Barta's bound for the XXZ model on an 8-site fragment of the face-centred cubic lattice

For 8 spins 1/2, H = Σ (−SᵢˣSⱼˣ − SᵢʸSⱼʸ + 2 SᵢᶻSⱼᶻ) over 15 bonds: 1–4, 1–6, 2–4, 2–5, 2–6, 2–7, 2–8, 3–5, 3–7, 4–6, 4–8, 5–7, 5–8, 6–8, 7–8. Bound the lowest energy E with total Sᶻ = 0, and the step from E to the lowest energy with Sᶻ = 1.

Bounds are rounded outwards (lower ones down, upper ones up) unless marked “about”, and the stars' minima are rounded down. Errors and the step's range come from the printed bounds.

Every exchange element is −1/2, though the graph has odd loops, so E ≥ min Hψ/ψ for any ψ > 0 on the 70 configurations with 4 spins down. If a counts antiparallel bonds, ψ = 1 has Hψ/ψ = 7.5 − 1.5a. As a is at most 12 and averages 15×2×4×4/(8×7) = 60/7, −10.5 ≤ E ≤ −5.357.

Take ψ = tᵃ with t = 1.43. Exchanging an antiparallel bond's spins adds −½t^(the change in a) to the diagonal energy. The worst configuration at each a:
a | configurations | down spins of the worst | Hψ/ψ
12 | 2 | {4,5,6,7} | −4.5 − ½(4t⁻² + 8t⁻³) ≥ −6.846
10 | 8 | {3,4,5,6} | −2.5 − ½(t² + 1 + 6t⁻¹ + 2t⁻²) ≥ −6.610
9 | 36 | {2,3,4,6} | −1.5 − ½(4t + 5) ≥ −6.860
8 | 16 | {1,3,4,5} | −0.5 − ½(2t² + 4t + 2) ≥ −6.405
6 | 4 | {1,3,4,6} | 1.5 − ½(4t³ + 2t²) ≥ −6.394
5 | 4 | {1,2,4,6} | 2.5 − ½(4t³ + 1) ≥ −3.849
So E ≥ −6.860. Raising t worsens the row a = 9, and lowering it a = 12. Numerically, those values of a hold 40% and 31% of the true state's weight.

For comparison, a star of d bonds with Sᶻ = m has its lowest level at −Δ/4 − ½√((d+1)²/4 + (Δ² − 1)m²) if |m| ≤ (d − 1)/2, where Δ = 2 is the zz coupling. Its polarized states, at Δd/4, lie higher. H is half the sum of the stars of 2, 4 and 5 bonds around every site, with the minima −0.5 − ½√(1.5² + 3×0.5²), −0.5 − ½√(2.5² + 3×1.5²) and −0.5 − ½√(3² + 3×2²), so E ≥ ½(−2×1.367 − 4×2.303 − 2×2.792) = −8.765.

The eigenvector certifies −6.48193 ≤ E ≤ −6.48192. Barta's and Rayleigh's bounds, each optimized, with parameters counted after symmetry and errors relative to that upper end:
  tᵃ (1 parameter): −6.856 (5.8%) and −6.432 (0.77%)
  a factor per bond (4 parameters): −6.551 (1.1%) and −6.4782 (0.057%)
  + pairs at distance 2 (5 parameters): −6.537 (0.85%) and −6.4799 (0.031%)
  + all pairs (5 parameters): −6.537 (0.85%) and −6.4799 (0.031%)
Rayleigh's best t is about 1.560, and at its unrounded value Barta's bound is about −8.5.

With 3 spins down, such functions give [−5.64, −5.57143]. So by them alone the step lies between −5.64 + 6.4799 = 0.8399 and −5.57143 + 6.537 = 0.96557. That sector's eigenvector certifies [−5.57234, −5.57233], and the two eigenvectors narrow the difference to [0.90958, 0.9096].